18 spin-polarized fermions on Haldane's sphere at 2l = 37 with dipolar repulsion

N = 18 spin-polarized fermions share the 38 orbitals of one Landau level on a sphere, a finite shell with l = 37/2. That is the value 2l = 2 N + 1 of the anti-Pfaffian ν = 1/2 state. With n_m the number of pairs of angular momentum 2l − m (m odd), and Haldane's pseudopotentials V_m as coefficients,
H = 2.3648 n₁ + 0.308 n₃ + 0.1406 n₅ + 0.0866 n₇ + 0.0613 n₉ + 0.0471 n₁₁ + 0.0383 n₁₃ + 0.0323 n₁₅ + 0.0281 n₁₇ + 0.025 n₁₉ + 0.0227 n₂₁ + 0.0209 n₂₃ + 0.0196 n₂₅ + 0.0185 n₂₇ + 0.0177 n₂₉ + 0.0171 n₃₁ + 0.0167 n₃₃ + 0.0165 n₃₅ + 0.0164 n₃₇.
These are the rounded values for 10/r³ in the n = 0 Landau level, with r the chord in magnetic lengths ℓ and radius √(37/2). There is no neutralizing background. Bound the ground-state energy E.

Bounds are rounded outwards (lower ones down, upper ones up), and the certificate's constant down. Gaps come from the printed numbers.

The 19 numbers n_m ≥ 0 sum to 153. Spread evenly over the pair states they give 48.47, the mean energy of all 3.4×10¹⁰ states. The occupations 10000111111000000001111111000000011110 of the L_z orbitals give E ≤ 34.81. An unrestricted determinant (0.5 s) gives E ≤ 32.93. Gaps to the best upper bound are given as shares of the 15.54 gained below that mean.

Minimizing ⟨H⟩ over mean n_m, under conditions that every state obeys, bounds E from below. The rank-k density multipole has the square G_k = 18 + 2 Σ R_k(m) n_m ≥ 0, where the 6j symbol in R_k(m) = 38(−1)^m{37/2 37/2 37−m; 37/2 37/2 k} makes it a polynomial in x = (37 − m)(38 − m)/721.5 − 1: R₁ = x, R₂ = (1443 x² + 2 x − 481)/960.
With G₁ alone, the minimum 6.90 has n₁₁ ≈ 118.59 and n₁₃ = 585/17, where R₁ ≈ −0.027, −0.168 and G₁ = 0. Dually, with rounded multipliers, every V_m ≥ 0.0487 + 0.0622 R₁, and Σ R_k n_m ≥ −9, so E ≥ 153·0.0487 − 9·0.0622 ≥ 6.89.
With G₁ and G₂ alone, the minimum 9.85 has n₇ ≈ 85.21, n₉ ≈ 30.36 and n₃₇ ≈ 37.43, where R₂ ≈ −0.375, −0.477, 1.000 and G₁ = G₂ = 0. Dually, again with rounded multipliers, every V_m ≥ 0.0748 + 0.1177 R₁ + 0.0593 R₂, so E ≥ 153·0.0748 − 9·0.1770 ≥ 9.85.
With G₁, …, G₃ alone, the minimum 12.99 has n₃ ≈ 1.65, n₅ ≈ 76.58, n₁₉ ≈ 10.34 and n₂₁ ≈ 64.43, where R₃ ≈ −0.288, −0.449, 0.427, 0.333 and G₁ = G₂ = G₃ = 0.
With G₁, …, G₄ alone, the minimum 15.60 has n₃ ≈ 25.16, n₅ ≈ 38.46, n₁₅ ≈ 27.39, n₁₇ ≈ 46.38 and n₃₇ ≈ 15.61, where R₄ ≈ −0.435, −0.241, 0.081, −0.142, 1.000 and G₁ = G₂ = G₃ = G₄ = 0.
Each row gives the bound, and the multipole that its minimum violates most, both from unrounded n_m.
conditions | E ≥ | gap | worst multipole | time
G_k, k ≤ 1 | 6.90 | 168% | G₂ = −132 | <1 ms
G_k, k ≤ 2 | 9.85 | 149% | G₃ = −133 | <1 ms
G_k, k ≤ 3 | 12.99 | 128% | G₄ = −82 | 1 ms
G_k, k ≤ 4 | 15.60 | 112% | G₅ = −59 | 2 ms
G_k, k ≤ 5 | 16.49 | 106% | G₆ = −21 | 3 ms
G_k, k ≤ 6 | 16.64 | 105% | G₁₅ = −26 | 3 ms
G_k, k ≤ 8 | 16.64 | 105% | G₁₅ = −26 | 4 ms
G_k, k ≤ 10 | 16.65 | 105% | G₁₄ = −17 | 5 ms
G_k, k ≤ 12 | 16.65 | 105% | G₁₄ = −17 | 7 ms
G_k, k ≤ 16 | 16.70 | 104% | G₁₇ = −10 | 20 ms
G_k, k ≤ 20 | 16.82 | 104% | G₂₆ = −9.0 | 40 ms
G_k, k ≤ 28 | 16.84 | 104% | G₂₉ = −2.3 | 70 ms
G_k, k ≤ 37 | 16.85 | 103% | all ≥ 0 | 0.1 s

A rounded certificate for the full linear program subtracts
0.585 G₁ + 0.676 G₂ + 0.564 G₃ + 0.346 G₄ + 0.141 G₅ + 0.02 G₆ + 0.002 G₁₁ + 0.039 G₁₂ + 0.136 G₁₃ + 0.206 G₁₄ + 0.216 G₁₅ + 0.171 G₁₆ + 0.095 G₁₇ + 0.022 G₂₉
from H, leaving the constant −57.94200 and pair energies ≥ 0.48827. So E ≥ 153·0.48827 − 57.94200 ≥ 16.76. The best trial state's excess of 16.17 over that sits, by unrounded values, in G₃ (16%), G₄ (15%), G₂ (11%), G₁₄ (10%), G₁₅ (10%) and G₅ (8%), with the other 30% in smaller terms. The unrounded certificate, which isn't printed, proves the stronger 16.85.

For cubic O, O†O + OO† has no three-body part, so it constrains the n_m too. Its positivity for O = a†a†a† (T1: 51 blocks up to 6×6, 90 ms) gives 21.65 (gap 73%). Adding O = a†a†a (T2: 55 blocks up to 19×19, 0.3 s) gives 25.46 (gap 48%). In all, 25.46 ≤ E ≤ 32.93, with the lower bound from the run with T2, whose own certificate isn't printed.

The mean n_m for m ≤ 19 at each optimum, and the structure factor from all the unrounded n_m (uncertified):
m | x | spread evenly | linear program | + T1, T2 | best trial
1 | 0.85 | 15.89 | 0.09 | 4.84 | 8.66
3 | 0.65 | 15.02 | 37.95 | 25.84 | 19.69
5 | 0.46 | 14.15 | 8.31 | 14.34 | 15.89
7 | 0.29 | 13.28 | 0.50 | 8.57 | 10.57
9 | 0.13 | 12.41 | 19.20 | 10.92 | 10.97
11 | −0.03 | 11.53 | 10.87 | 14.92 | 13.06
13 | −0.17 | 10.66 | 20.54 | 13.02 | 13.17
15 | −0.30 | 9.79 | 3.75 | 10.91 | 11.14
17 | −0.42 | 8.92 | 15.42 | 7.94 | 8.52
19 | −0.53 | 8.05 | 0 | 6.82 | 6.80
G_k/18 for k = 1, …, 12, linear program: 0, 0, 0, 0, 0, 0, 2.69, 2.51, 1.88, 1.15, 0, 0.
+ T1, T2: 0.00, 0.04, 0.10, 0.20, 0.34, 0.65, 1.84, 1.65, 1.08, 0.78, 0.58, 0.44.
Best trial: 0.05, 0.15, 0.26, 0.39, 0.50, 0.63, 1.50, 1.04, 0.75, 0.71, 0.63, 0.57.

Adding ⟨H⟩ ≤ 32.93 and extremizing each quantity proves that every ground state has 4.83 ≤ ⟨n₁⟩ ≤ 9.16, 12.83 ≤ ⟨n₃⟩ ≤ 27.01, 2.42 ≤ ⟨G₇⟩ ≤ 46.54 and G₁ ≤ 14.0. As L(L + 1) = 360.75 G₁, its angular momentum is L ≤ 70, out of a possible 180.